The kinetic energy of H₃S⁺ from density matrices under an energy cap

H₃S⁺ has three equal bonds from S, spaced evenly about the z axis at the polar angle ∠HSz, one of them in the yz plane. It has S–H = 1.37 Å and ∠HSz = 58°. Ĥ is the Coulomb Hamiltonian of 8 electrons (10 more are frozen) in 7 orbitals: 4a₁² 2e⁴ 5a₁² of Hartree–Fock (RHF) in cc-pVDZ, and the 3 virtual combinations closest to the STO-3G space. Its rounded integrals define a finite-basis problem, not the continuum one. Energies are in mEh, with totals counted from E(RHF) = −398.973 Eh. The Fock levels are 4a₁ −1334 (72% on S), 2e −895 (53% on S), 5a₁ −785 (87% on S), 3e 56 (53% on H) and 6a₁ 153 (59% on H). Percentages are uncertified weights of orbitals on sets of like atoms and, below, of vectors in excitations i → a of the RHF determinant (only the largest are listed).

ψ is the lowest of 260 ¹A′ states (in Cs), and A is the kinetic energy, ½Σp² over the 8 active electrons (in Eh). Operators are projected on these states. Enclose ⟨A⟩ in ψ by semidefinite programs over the 365 elements of the one- and two-electron density matrices, given the electron number N, the spin S and an upper bound U on the energy. Bounds are rounded outwards. Widths are taken from the printed bounds; other table entries, intermediate steps and diagnostics use unrounded values.

The one-electron matrix of A has the rounded eigenvalues 0.74, 0.83 (×2), 2.24, 3.06 (×2), 3.63. Filling the unrounded ones from either end with 4 pairs gives A₋ = 9.3 ≤ A ≤ A₊ = 24. Shell by shell, RHF gives 2×2.080 (4a₁) + 4×1.422 (2e) + 2×1.856 (5a₁) ≈ 13.56. Every state has ⟨O†O⟩ ≥ 0 for O ~ aa (D), a†a† (Q) and a†a (G), and ⟨O†O + OO†⟩ ≥ 0 for aaa (T1) and a†aa (T2). For O ~ a†a that keep its spin and spatial symmetry, the eigenstate ψ also obeys 11 Brillouin equations ⟨[Ĥ, O]⟩ = 0 (B) and, being the lowest, stability, ⟨[O†, [Ĥ, O]]⟩ ≥ 0 (St). So ⟨A⟩ lies between the extremes of A over all density matrices that pass these tests and have ⟨Ĥ⟩ ≤ U; no gap is needed. With U = −52.46, from full CI, verified dual solutions give these intervals, whose widths are in units of 0.0424, the distance from RHF's 13.5602 to the uncertified true 13.6026:
conditions | largest block | seconds | energy ≥ | ⟨A⟩ | width
D and occupations ≤ 2 | 18 | 0.45 | −1934 | [9.3, 21.2] | 280
DQ | 18 | 0.46 | −129 | [12.4, 15.0] | 61
DQG | 29 | 1.3 | −58.0 | [13.24, 13.97] | 17
DQG + B | 29 | 1.2 | −58.0 | [13.55, 13.66] | 2.6
DQG + T1 + T2 | 185 | 30 | −52.513 | [13.567, 13.639] | 1.7
DQG + T1 + T2 + B | 185 | 27 | −52.513 | [13.5978, 13.6078] | 0.24

B removes 85% of the DQG width. It cannot raise the energy bound, since the relaxed set is closed under orbital rotations. T1 and T2 take the distance from that bound to U from 5.54 to 0.053, for which a square-root law predicts a width of 0.73×√(0.053/5.54) ≈ 0.071; it is 0.072. Keeping occupations between 0 and 2, DQG + B gives [13.55, 13.67] without D, [13.53, 13.73] without Q and [13.48, 14.12] without G.

On states of this N and S, with the squares O†O sorted by O's spin, the DQG certificates read, with rounded multipliers, A − 13.24 ⪰ 0.0321(U − Ĥ) + squares, whose mean in ψ includes 68% from singlet G, 12% from triplet G and 11% from triplet Q; and 13.97 − A ⪰ 0.0338(U − Ĥ) + squares, whose mean in ψ includes 63% from singlet G, 15% from singlet Q and 13% from triplet G. DQG's extreme one-electron density matrices (uncertified) differ most in:
element | of A | at the minimum | in ψ | at the maximum
2e–3e | 0.98 | −0.065 | −0.007 | 0.043
4a₁–6a₁ | 1.21 | −0.049 | 0.003 | 0.052
5a₁–6a₁ | 0.48 | −0.031 | −0.020 | 0.009
3e (one orbital) | 2.47 | 0.032 | 0.028 | 0.036
The minimum has |⟨[Ĥ, O]⟩| = 150 for the rotation of 4a₁ into 6a₁, and a violated doublet T2 condition, led by a†(2e) a(2e) a(6a₁). The maximum has |⟨[Ĥ, O]⟩| = 140 for the rotation of 4a₁ into 6a₁, and a violated doublet T2 condition, led by a†(2e) a(2e) a(6a₁).

Looser caps give these intervals, beside the extremes over genuine states under the same cap:
cap U | all ¹A′ states (uncertified) | DQG | DQG + B | DQG + B + St
none | – | [9.3, 24.0] | [13.4, 20.6] | [13.4, 17.9]
0 (RHF) | [12.5, 14.8] | [12.4, 14.9] | [13.50, 13.89] | [13.50, 13.89]
−51.0 (CISD) | [13.42, 13.79] | [13.19, 14.01] | [13.55, 13.67] | [13.55, 13.67]
−52.46 (full CI) | [13.592, 13.613] | [13.24, 13.97] | [13.55, 13.66] | [13.55, 13.66]

Under the RHF and CISD caps, DQG + B gives a narrower interval than perfect knowledge of which density matrices belong to states would. With no cap, B and St leave 31% of DQG's interval, and B alone 49%. The RHF value, 13.56018, is first excluded by DQG + T1 + T2, and DQG + T1 + T2 + B proves that correlation in this space raises ⟨A⟩ by 0.0376 to 0.0477 Eh.